Sharing the field among bonds: the XYZ model in a field on a graph of five sites and five bonds

Each site has a spin ½ with Pauli matrices X, Y, Z, and a string is a product of these. Enclose the lowest eigenvalue E₀ of
  (a) H = −3X₁X₂ − Y₁Y₂ − Z₁Z₂ − 5X₂X₃ − 2Y₂Y₃ − 2X₂X₄ − 2Y₂Y₄ − Z₂Z₄ − 2X₃X₄ − 2Y₃Y₄ − Z₃Z₄ − 3X₄X₅ + Y₄Y₅ − Z₄Z₅ − Z₁ − Z₂ − 6Z₃ − 2Z₄ − 6Z₅
  (b) H = −3X₁X₂ + Z₁Z₂ − 5X₂X₃ − 2Y₂Y₃ − Z₂Z₃ − 2X₂X₄ + Y₂Y₄ + 2Z₂Z₄ − 6X₃X₄ + 2Z₃Z₄ − 6X₄X₅ + 2Z₄Z₅ − 2Z₁ − 6Z₂ − 6Z₃ − 10Z₄ − 4Z₅
  (c) H = −2X₁X₂ − Z₁Z₂ − 5X₂X₃ − 4X₂X₄ + Y₂Y₄ + 2Z₂Z₄ − 5X₃X₄ − 2X₄X₅ − Z₄Z₅ − Z₁ − Z₂ − Z₃ − Z₄ − Z₅

Bounds are rounded outwards (lower ones down, upper ones up). Percentages come from the rounded numbers as printed.

(a) Giving each term its own lowest eigenvalue, E₀ ≥ −43. On one bond, ZZ = q = ±1 is conserved, so YY = −qXX and the second Z is q times the first. That leaves two anticommuting strings, so xXX + yYY + zZZ with fields −b and −b′ has the lowest level qz − √((x − qy)² + (b + qb′)²), listed below for q = 1 and then −1. Each site's field may be divided among its bonds so as to raise the total. Split H into the left sides of
  −3X₁X₂ − Y₁Y₂ − Z₁Z₂ − Z₁ + Z₂ ≥ min(−1 − √(2² + 0²), 1 − √(4² + 2²)) = 1 − 2√5
  −5X₂X₃ − 2Y₂Y₃ − 2Z₂ − 5Z₃ ≥ min(−√(3² + 7²), −√(7² + 3²)) = −√58
  −2X₂X₄ − 2Y₂Y₄ − Z₂Z₄ − (5/2)Z₄ ≥ min(−1 − √(0² + (5/2)²), 1 − √(4² + (5/2)²)) = 1 − √89/2
  −2X₃X₄ − 2Y₃Y₄ − Z₃Z₄ − Z₃ − Z₄ ≥ min(−1 − √(0² + 2²), 1 − √(4² + 0²)) = −3
  −3X₄X₅ + Y₄Y₅ − Z₄Z₅ + (3/2)Z₄ − 6Z₅ ≥ min(−1 − √(4² + (9/2)²), 1 − √(2² + (15/2)²)) = −1 − √145/2
So E₀ ≥ −2 − 2√5 − √58 − √89/2 − √145/2 ≥ −24.8257.

For an upper bound, take these blocks side by side (unnormalized, with Z = 1 on ↑):
  3|↑⟩ − 2|↓⟩ on site 1, with ⟨X₁⟩ = −12/13, ⟨Y₁⟩ = 0, ⟨Z₁⟩ = 5/13
  5|↑↑⟩ − 2|↑↓⟩ − 4|↓↑⟩ + |↓↓⟩ on sites 2 and 3, with ⟨X₂⟩ = −22/23, ⟨Y₂⟩ = ⟨Y₃⟩ = 0, ⟨Z₂⟩ = 6/23, ⟨X₃⟩ = −14/23, ⟨Z₃⟩ = 18/23, ⟨X₂X₃⟩ = 13/23, ⟨Y₂Y₃⟩ = 3/23
  5|↑↑⟩ − 2|↓↑⟩ + |↓↓⟩ on sites 4 and 5, with ⟨X₄⟩ = −2/3, ⟨Y₄⟩ = 0, ⟨Z₄⟩ = 2/3, ⟨Z₅⟩ = 14/15, ⟨X₄X₅⟩ = 1/3, ⟨Y₄Y₅⟩ = −1/3, ⟨Z₄Z₅⟩ = 11/15
A term's mean is the product of its parts' means in the blocks. This gives ⟨H⟩ = −3·(−12/13)·(−22/23) − (5/13)·(6/23) − 5·(13/23) − 2·(3/23) − 2·(−22/23)·(−2/3) − (6/23)·(2/3) − 2·(−14/23)·(−2/3) − (18/23)·(2/3) − 3·(1/3) − 1/3 − 11/15 − 5/13 − 6/23 − 6·(18/23) − 2·(2/3) − 6·(14/15) = −6865/299 ≤ −22.9598.

Hence −24.8257 ≤ E₀ ≤ −22.9598, a gap of 8.1% of the trial energy's depth below the spectrum's mean (at 0). Numerically (uncertified) E₀ ≈ −23.5756, so the lower bound has 67% of the slack.

(b) Term by term, E₀ ≥ −61. Split H into the left sides of
  −3X₁X₂ + Z₁Z₂ − 2Z₁ − 2Z₂ ≥ min(1 − √(3² + 4²), −1 − √(3² + 0²)) = −4
  −5X₂X₃ − 2Y₂Y₃ − Z₂Z₃ − 2Z₂ − 2Z₃ ≥ min(−1 − √(3² + 4²), 1 − √(7² + 0²)) = −6
  −2X₂X₄ + Y₂Y₄ + 2Z₂Z₄ − 2Z₂ − 2Z₄ ≥ min(2 − √(3² + 4²), −2 − √(1² + 0²)) = −3
  −6X₃X₄ + 2Z₃Z₄ − 4Z₃ − 4Z₄ ≥ min(2 − √(6² + 8²), −2 − √(6² + 0²)) = −8
  −6X₄X₅ + 2Z₄Z₅ − 4Z₄ − 4Z₅ ≥ −8
So E₀ ≥ −29.

Both values of q tie on every bond, as these fields are tuned to make a product state exact. With ⟨Z⟩ = 1/2 and ⟨X⟩ = √3/2 on every site, ⟨H⟩ = −22·(3/4) + 6·(1/4) − 28·(1/2) = −29. The bounds meet, so E₀ = −29.

(c) Term by term, E₀ ≥ −28. Split H into the left sides of
  −2X₁X₂ − Z₁Z₂ − Z₁ + Z₂ ≥ min(−1 − √(2² + 0²), 1 − √(2² + 2²)) = −3
  −5X₂X₃ − (1/2)Z₃ ≥ min(−√(5² + (1/2)²), −√(5² + (1/2)²)) = −√101/2
  −4X₂X₄ + Y₂Y₄ + 2Z₂Z₄ − 2Z₂ − 2Z₄ ≥ min(2 − √(5² + 4²), −2 − √(3² + 0²)) = −5
  −5X₃X₄ − (1/2)Z₃ ≥ −√101/2
  −2X₄X₅ − Z₄Z₅ + Z₄ − Z₅ ≥ −3
So E₀ ≥ −11 − √101 ≥ −21.0499.

For an upper bound, take these blocks side by side:
  2|↑⟩ − |↓⟩ on site 1, with ⟨X₁⟩ = −4/5, ⟨Z₁⟩ = 3/5
  6|↑↑⟩ − 5|↑↓⟩ − 5|↓↑⟩ + 5|↓↓⟩ on sites 2 and 3, with ⟨X₂⟩ = ⟨X₃⟩ = −110/111, ⟨Y₂⟩ = 0, ⟨Z₂⟩ = ⟨Z₃⟩ = 11/111, ⟨X₂X₃⟩ = 110/111
  5|↑↑⟩ − 3|↑↓⟩ − 4|↓↑⟩ + 3|↓↓⟩ on sites 4 and 5, with ⟨X₄⟩ = −58/59, ⟨Y₄⟩ = 0, ⟨Z₄⟩ = ⟨Z₄Z₅⟩ = 9/59, ⟨Z₅⟩ = 23/59, ⟨X₄X₅⟩ = 54/59
This gives ⟨H⟩ = −2·(−4/5)·(−110/111) − (3/5)·(11/111) − 5·(110/111) − 4·(−110/111)·(−58/59) + 2·(11/111)·(9/59) − 5·(−110/111)·(−58/59) − 2·(54/59) − 9/59 − 3/5 − 11/111 − 11/111 − 9/59 − 23/59 ≤ −18.6611.

Hence −21.0499 ≤ E₀ ≤ −18.6611, a gap of 13% of the trial energy's depth below the spectrum's mean (at 0). Numerically E₀ ≈ −18.8379, so the lower bound has 93% of the slack.